A wire network of seven cells at flux 2/5 per square

· 1 · · ·
2 3 3 3 ·
· 3 3 4 5
6 7 · · ·

Equal digits mark the unit squares of one cell, and thin wires follow the cells' outlines. With f = 2/5 flux quanta per square, bound the lowest eigenvalue λ of (−i d/ds − a)², where a is the vector potential along a wire and junctions are Kirchhoff. In a superconductor, λ sets the Little–Parks shift of Tc.

Bounds are rounded outwards (lower ones down, upper ones up). Percentages come from the printed bounds.

From the picture's lower left corner, the junctions are at A(1, 3), B(2, 3), C(1, 2), D(4, 2), E(1, 1), F(2, 1), G(3, 1), H(4, 1), I(1, 0). A ring of length P whose flux is δ from an integer costs at least (2πδ/P)². Share out each wire's kinetic energy among rings:

cells enclosed | wires | P | flux | level | share | share×level ≥
1 | AB AB′ | 4 | 2/5 | π²/25 | 1/6 | 0.0657
2 | AC AC′ | 4 | 2/5 | π²/25 | 1/6 | 0.0657
4 | DG DH GH | 4 | 2/5 | π²/25 | 1/6 | 0.0657
5 | DH DH′ | 4 | 2/5 | π²/25 | 1/6 | 0.0657
6 | EI EI′ | 4 | 2/5 | π²/25 | 1/6 | 0.0657
7 | EF EI FI | 4 | 2/5 | π²/25 | 1/6 | 0.0657
3, 4 | AB AC BD CE DH EF FG GH | 10 | 12/5 | 4π²/625 | 2/3 | 0.0421
3, 7 | AB AC BD CE DG EI FG FI | 12 | 12/5 | π²/225 | 1/6 | 0.0073
1, 2, 3, 4, 5 | AB′ AC′ BD CE DH′ EF FG GH | 16 | 18/5 | π²/400 | 1/6 | 0.0041

No wire's shares may exceed 1 in all, and each wire collects share×level from every ring through it. The phase θ is for later.

wire | cells beside it | ℓ | θ = 2πf∫x dy | share used | cost per probability
AB | 1, 3 | 1 | 0 | 1 | 0.0657 + 0.0421 + 0.0073 = 0.1151
AB′ | 1 | 3 | −4π/5 | 1/3 | 0.0657 + 0.0041 = 0.0698
AC | 2, 3 | 1 | −4π/5 | 1 | 0.0657 + 0.0421 + 0.0073 = 0.1151
AC′ | 2 | 3 | 0 | 1/3 | 0.0657 + 0.0041 = 0.0698
BD | 3 | 3 | −16π/5 | 1 | 0.0421 + 0.0073 + 0.0041 = 0.0535
CE | 3 | 1 | −4π/5 | 1 | 0.0421 + 0.0073 + 0.0041 = 0.0535
DG | 3, 4 | 2 | −12π/5 | 1/3 | 0.0657 + 0.0073 = 0.0730
DH | 4, 5 | 1 | −16π/5 | 1 | 0.0657 + 0.0657 + 0.0421 = 0.1735
DH′ | 5 | 3 | −4π | 1/3 | 0.0657 + 0.0041 = 0.0698
EF | 3, 7 | 1 | 0 | 1 | 0.0657 + 0.0421 + 0.0041 = 0.1119
EI | 6, 7 | 1 | −4π/5 | 1/2 | 0.0657 + 0.0657 + 0.0073 = 0.1387
EI′ | 6 | 3 | 0 | 1/6 | 0.0657
FG | 3 | 1 | 0 | 1 | 0.0421 + 0.0073 + 0.0041 = 0.0535
FI | 7 | 2 | −8π/5 | 1/3 | 0.0657 + 0.0073 = 0.0730
GH | 4 | 1 | 0 | 1 | 0.0657 + 0.0421 + 0.0041 = 0.1119

The cheapest wire bounds the whole, so λ ≥ 0.0535, set by BD, CE and FG. From above, London's trial state has constant modulus. If its phase winds (0, 0, 2, 1, 0, 1, 0) times around the cells, its loop currents 2πj obey Kirchhoff's equations, with lengths as resistances and winding − flux as the source:

4j₁ − j₃ = −2/5
4j₂ − j₃ = −2/5
−j₁ − j₂ + 10j₃ − 2j₄ − j₇ = 2 − 2
−2j₃ + 4j₄ − j₅ = 1 − 2/5
−j₄ + 4j₅ = −2/5
4j₆ − j₇ = 1 − 2/5
−j₃ − j₆ + 4j₇ = −2/5

Thus j = (−3, −3, 0, 4, −2, 4, −2)/30, and Σj×(right side) = 22/75. Times 4π², over the total length 27, this gives λ ≤ 0.4290. The windings (0, 0, 2, 1, 0, 0, 0) give the next-lowest value, 0.4297.

Solving on each wire gives an exact count. The levels below k² number Σ⌊kℓ/π⌋ plus the negative pivots of the Hermitian matrix with diagonal Σ cot kℓ and off-diagonals −Σexp(iθ)/sin kℓ.

Here every kℓ is below π, so only the pivots count.

k | pivots, A to I | count
0.5527 | 3.07, 0.943, 2.38, 0.760, 3.01, 2.54, 0.149, 0.124, 0.673 | 0
0.5528 | 3.07, 0.942, 2.38, 0.758, 3.01, 2.54, 0.138, 0.0042, −22.7 | 1

The count gives 0.30547 ≤ λ ≤ 0.30559. The rings reach 18% of that upper bound, and London's exceeds it by 40%.

The three methods at this and other fields:

flux f | rings' bound, best shares | λ | London's bound | windings
1/16 | 0.0222 | 0.0388 to 0.0389 | 0.0401 | (0, 0, 0, 0, 0, 0, 0)
1/8 | 0.0284 | 0.0473 to 0.0474 | 0.0482 | (0, 0, 1, 0, 0, 0, 0)
3/16 | 0.0474 | 0.0972 to 0.0973 | 0.103 | (0, 0, 1, 0, 0, 0, 0)
1/4 | 0.0741 | 0.171 to 0.172 | 0.193 | (0, 0, 2, 0, 0, 0, 0)
3/8 | 0.0375 | 0.286 to 0.287 | 0.403 | (0, 0, 2, 1, 0, 0, 0)
2/5 | 0.0566 | 0.30547 to 0.30559 | 0.429 | (0, 0, 2, 1, 0, 1, 0)
1/2 | 0.0904 | 0.333 to 0.334 | 0.476 | (0, 0, 3, 0, 1, 1, 0)